A sum of squares for the XY model on a triangle with a tail

Each site has a spin ½ with Pauli matrices X, Y, Z, and a string is a product of these. Enclose the lowest eigenvalue E₀ of
  (a) H = X₁X₂ + X₁X₃ + X₂X₃ + X₃X₄ + 2Y₁Y₂ + 3Y₁Y₃ + 3Y₂Y₃ + 3Y₃Y₄
  (b) H = −4X₁X₂ − 2X₁X₃ − 2X₂X₃ − X₃X₄ − Y₁Y₂ − Y₁Y₃ − Y₂Y₃ − 3Y₃Y₄

Bounds are rounded outwards (lower ones down, upper ones up). Unless stated otherwise, percentages come from the rounded numbers as printed.

(a) Giving each term its own lowest eigenvalue, E₀ ≥ −15. The aim is to write the energy as a constant plus squares A†A, whose means cannot be negative. H is unchanged by the site permutation (1 2). Average the ground state over the group that this generates, and write ≃ between operators that then have equal means. Then H ≃ X₁X₂ + 2X₁X₃ + X₃X₄ + 2Y₁Y₂ + 6Y₁Y₃ + 3Y₃Y₄. In A†A, two strings with real coefficients leave a cross term only if they commute, and a relative factor i reverses that. Take
  A₁ = 8 + 4X₁X₂ − 7X₁X₃ + X₂X₃ + 2Y₁Y₂ + 8Y₂Y₃ − 2iY₁Z₂X₃ − 6iZ₁Y₂X₃ − 8iX₁Y₂Z₃ + 2iZ₁X₂Y₃ + 2iY₁Z₃X₄ − 3iY₂Z₃X₄ + 6Z₁Z₃ − 3X₁X₄
    A₁†A₁ = 364 + 74X₁X₂ + 48X₁X₃ − 8X₂X₃ + 196Y₁Y₂ + 312Y₂Y₃ − 24Z₁Z₃ + 24X₁X₄ + 24Z₂Z₃ + 228Y₁Y₃ − 16Z₁X₂Z₃X₄ + 24X₁Z₂Z₃X₄ − 24X₂X₄ + 18X₁Y₂Y₃X₄ + 90X₃X₄ − 20Y₁X₂Y₃X₄ + 2X₁X₂X₃X₄ + 4Y₁Y₂X₃X₄ ≃ 364 + 74X₁X₂ + 40X₁X₃ + 196Y₁Y₂ + 540Y₁Y₃ + 8Z₁X₂Z₃X₄ − 2Y₁X₂Y₃X₄ + 90X₃X₄ + 2X₁X₂X₃X₄ + 4Y₁Y₂X₃X₄
  A₂ = 7Y₃ + 7Y₄ − 2iX₁Z₃ − 2iX₂Z₃
    A₂†A₂ = 106 + 98Y₃Y₄ + 28X₁X₃ + 28X₂X₃ + 8X₁X₂ ≃ 106 + 98Y₃Y₄ + 56X₁X₃ + 8X₁X₂
Let W = 2A₁†A₁ + 5A₂†A₂, and compare it with the energy term by term:
operator | coefficient in W | in 180H
X₁X₂ | 2·74 + 5·8 = 188 | 180
X₁X₃ | 2·40 + 5·56 = 360 | 360
X₃X₄ | 2·90 = 180 | 180
Y₁Y₂ | 2·196 = 392 | 360
Y₁Y₃ | 2·540 = 1080 | 1080
Y₃Y₄ | 5·98 = 490 | 540
Z₁X₂Z₃X₄ | 2·8 = 16 | 0
Y₁X₂Y₃X₄ | 2·(−2) = −4 | 0
X₁X₂X₃X₄ | 2·2 = 4 | 0
Y₁Y₂X₃X₄ | 2·4 = 8 | 0
1 | 2·364 + 5·106 = 1258 | 0
So 180H ≃ W − 1258 − 8X₁X₂ − 32Y₁Y₂ + 50Y₃Y₄ − 16Z₁X₂Z₃X₄ + 4Y₁X₂Y₃X₄ − 4X₁X₂X₃X₄ − 8Y₁Y₂X₃X₄. As ⟨W⟩ ≥ 0 and no string's mean exceeds 1 in size, E₀ ≥ (−1258 − 8 − 32 − 50 − 16 − 4 − 4 − 8)/180 = −23/3 ≥ −7.6667.

For an upper bound, take these blocks side by side (unnormalized, with Z = 1 on ↑):
  −3i|↑↑↑⟩ + 4|↑↑↓⟩ − 3|↑↓↑⟩ − 3i|↑↓↓⟩ − 3|↓↑↑⟩ − 3i|↓↑↓⟩ + 4i|↓↓↑⟩ − 3|↓↓↓⟩ on sites 1, 2 and 3, with ⟨X₃⟩ = 0, ⟨Y₃⟩ = ⟨Y₁Y₂⟩ = 42/43, ⟨X₁X₂⟩ = ⟨X₁X₃⟩ = ⟨X₂X₃⟩ = −6/43, ⟨Y₁Y₃⟩ = ⟨Y₂Y₃⟩ = −42/43
  |↑⟩ − i|↓⟩ on site 4, with ⟨X₄⟩ = 0, ⟨Y₄⟩ = −1
A term's mean is the product of its parts' means in the blocks. This gives ⟨H⟩ = −6/43 − 6/43 − 6/43 + 2·(42/43) + 3·(−42/43) + 3·(−42/43) + 3·(42/43)·(−1) = −312/43 ≤ −7.2558.

Hence −7.6667 ≤ E₀ ≤ −7.2558, a gap of 5.7% of the trial energy's depth below the spectrum's mean (at 0). Numerically (uncertified) E₀ ≈ −7.4579, so the lower bound has 51% of the slack. Of the unrounded lower bound's slack in the ground state, in shares rounded to add up, the squares in turn hold 14%, 11%, and the leftover terms 75%.

(b) Term by term, E₀ ≥ −15. Average as before. Then H ≃ −4X₁X₂ − 4X₁X₃ − X₃X₄ − Y₁Y₂ − 2Y₁Y₃ − 3Y₃Y₄. Take
  A₁ = 4X₁X₃ − 5X₂X₃ + iY₁X₂Z₃ − Z₂Z₃ + X₂X₄
    A₁†A₁ = 44 − 40X₁X₂ + 8X₁X₂X₃X₄ − 10Y₁Y₃ − 10Y₂Y₃ − 10X₃X₄ + 2Y₁Y₂ ≃ 44 − 40X₁X₂ + 8X₁X₂X₃X₄ − 20Y₁Y₃ − 10X₃X₄ + 2Y₁Y₂
  A₂ = 8Y₁X₂Z₃ − 5Z₁X₂Y₃ − 6iZ₂Z₃
    A₂†A₂ = 125 − 80X₁X₃ − 96Y₁Y₂
  A₃ = 2X₁ − 3X₃ + 2iZ₃Y₄
    A₃†A₃ = 17 − 12X₁X₃ − 12Y₃Y₄
Let W = 8A₁†A₁ + A₂†A₂ + 20A₃†A₃:
operator | in W | in 80H
X₁X₂ | 8·(−40) = −320 | −320
X₁X₃ | −80 + 20·(−12) = −320 | −320
X₃X₄ | 8·(−10) = −80 | −80
Y₁Y₂ | 8·2 − 96 = −80 | −80
Y₁Y₃ | 8·(−20) = −160 | −160
Y₃Y₄ | 20·(−12) = −240 | −240
X₁X₂X₃X₄ | 8·8 = 64 | 0
1 | 8·44 + 125 + 20·17 = 817 | 0
So 80H ≃ W − 817 − 64X₁X₂X₃X₄. Thus E₀ ≥ (−817 − 64)/80 = −11.0125.

For an upper bound, start from the state with X₁X₂ = Y₁Y₂ = X₃X₄ = Y₃Y₄ = 1. With c = cos θ and s = sin θ, U = exp(iθG/2) has U†PU = cP + i·sPG if P anticommutes with G. Apply U in turn for
  G = Y₁Z₂X₃, c₁ = 21/29, s₁ = 20/29
  G = Y₁Z₃X₄, c₂ = 24/25, s₂ = −7/25
Only products of the fixed strings have nonzero means in the starting state, so ⟨X₁X₂⟩ = ⟨X₃X₄⟩ = c₂ = 24/25, ⟨X₁X₃⟩ = s₁ = 20/29, ⟨X₂X₃⟩ = s₁c₂ = 96/145, ⟨Y₁Y₂⟩ = ⟨Y₃Y₄⟩ = c₁ = 21/29, ⟨Y₁Y₃⟩ = −s₂ = 7/25, ⟨Y₂Y₃⟩ = −c₁s₂ = 147/725. This gives ⟨H⟩ = −4·(24/25) − 2·(20/29) − 2·(96/145) − 24/25 − 21/29 − 7/25 − 147/725 − 3·(21/29) = −1578/145 ≤ −10.8827.

Hence −11.0125 ≤ E₀ ≤ −10.8827, a gap of 1.2% of the trial energy's depth below the spectrum's mean (at 0). Numerically E₀ ≈ −10.9439, so the lower bound has 53% of the slack. The squares hold 27%, 18%, 55%, and the leftover terms 0%.